Ising network of six spins with a mode that stretches one bond and shortens another

With Pauli matrices X, Y, Z, and no cut-off on the quanta, whose energy is the unit,
H = h + a†a + gV(a + a†), g = 0.5,
h = 0.25(X₁ + X₂ + X₃ + X₄ + X₅ + X₆) + 0.25(Z₁Z₂ + Z₂Z₃ + Z₂Z₄ + Z₂Z₆ + Z₃Z₄ + Z₄Z₅),
V = −Z₃Z₄ + Z₄Z₅.
Enclose the lowest energy E.

Bounds, which may include a small safety margin, are rounded outwards (lower ones down, upper ones up). Gaps come from the printed numbers.

h has the lowest level −1.812. With |A|² = A†A, dropping |a + gV|² leaves h − 0.25V² ≥ −2.513, where
V² = 2 − 2Z₃Z₅.
The bound ignores the commutators
C = [h, V] = 0.5i(Y₃Z₄ + Z₃Y₄ − Y₄Z₅ − Z₄Y₅),
D = [V, C] = −X₃ − X₅ − 2X₄ + 2Z₃X₄Z₅,
C†C = 1 + 0.5(X₃X₄ − Y₃Y₅ − Z₃Z₅ + X₄X₅).

Eigenstates have ⟨[H, Va]⟩ = ⟨(C − V)a − gV²⟩ = 0. Adding cg times this and its adjoint turns the square into |a + g(1 − c)V − gcC|², and leaves h − g²[(1 + c²)V² − c(1 − c)D + c²C†C]. Its lowest level, a lower bound on E for any c, is at least −2.441 at c = 0.1, −2.425 at 0.15, −2.423 at 0.2, −2.433 at 0.25 and −2.456 at 0.3 (near the best of eleven values tried, 30 ms in all). For c = 0.2 the operator is
h − 0.26V² + 0.04D − 0.01C†C = −0.53 + 0.25(X₁ + X₂ + X₆) + 0.21(X₃ + X₅) + 0.17X₄ + 0.25(Z₁Z₂ + Z₂Z₃ + Z₂Z₄ + Z₂Z₆ + Z₃Z₄ + Z₄Z₅) − 0.005(X₃X₄ − Y₃Y₅ + X₄X₅) + 0.525Z₃Z₅ + 0.08Z₃X₄Z₅.

The adiabatic bound works with the coordinate q = (a + a†)/2 instead. The zero-point energy of an oscillator of frequency κ gives a†a ≥ (1 − κ²)q² − (1 − κ)/2, and what is left can be minimized at each q. The lowest level of h + qV is concave in q, so it lies above its chords, and its slope is at most 2 in size. At q = −1.2, −1, …, 1.2 it is at least −3.353, −2.973, −2.606, −2.266, −1.988, −1.83, −1.813, −1.948, −2.224, −2.569, −2.94, −3.322, −3.71. With κ = 0.25 the worst piece is −1.382 − 1.94q + 0.9375q² − 0.375, at q ≈ 1.035, so E ≥ −2.761. A finer and wider grid gives −2.760 at κ = 0.25, and a coherent state at q = 0.95 gives E ≤ −2.322.

Ritz gives −2.095 with 1 quantum, −2.251 with 2, −2.3437 with 4 and −2.3517818 with 8. From below, E ≥ x if every 64×64 pivot Fₙ = h + n − x − (n + 1)g²VFₙ₊₁⁻¹V is positive, where a completed square shows Fₙ ≥ n/2 for large n. With that and Ritz at 18 quanta, E is in [−2.3517869, −2.3517868] (0.1 s). Relative to the shift from h's level (≈ 0.540) the gaps are 30% (square), 13% (commutator) and 76% (adiabatic).

uncertified means | h | V² | D | C†C
lowest level at c = 0 | −1.64 | 3.50 | 3.98 | 1.66
at c = 0.2 | −1.58 | 3.61 | 2.89 | 1.60
Ritz state, with ⟨a†a⟩ ≈ 0.82 | −1.46 | 3.71 | 1.46 | 1.62

As g varies, with the lower bounds on the left:
g | square | commutator (c) | adiabatic (κ) | E | coherent state
0.125 | −1.841 | −1.835 (0.25) | −1.880 (0.9) | [−1.828, −1.827] | −1.813
0.25 | −1.942 | −1.914 (0.25) | −2.041 (0.65) | [−1.885, −1.884] | −1.821
0.375 | −2.153 | −2.093 (0.2) | −2.332 (0.4) | [−2.030, −2.029] | −1.947
0.5 | −2.513 | −2.423 (0.2) | −2.760 (0.25) | [−2.352, −2.351] | −2.322
0.75 | −3.683 | −3.572 (0.1) | −4.004 (0.1) | [−3.535, −3.534] | −3.530
1 | −5.402 | −5.292 (0.05) | −5.751 (0.05) | [−5.268, −5.267] | −5.265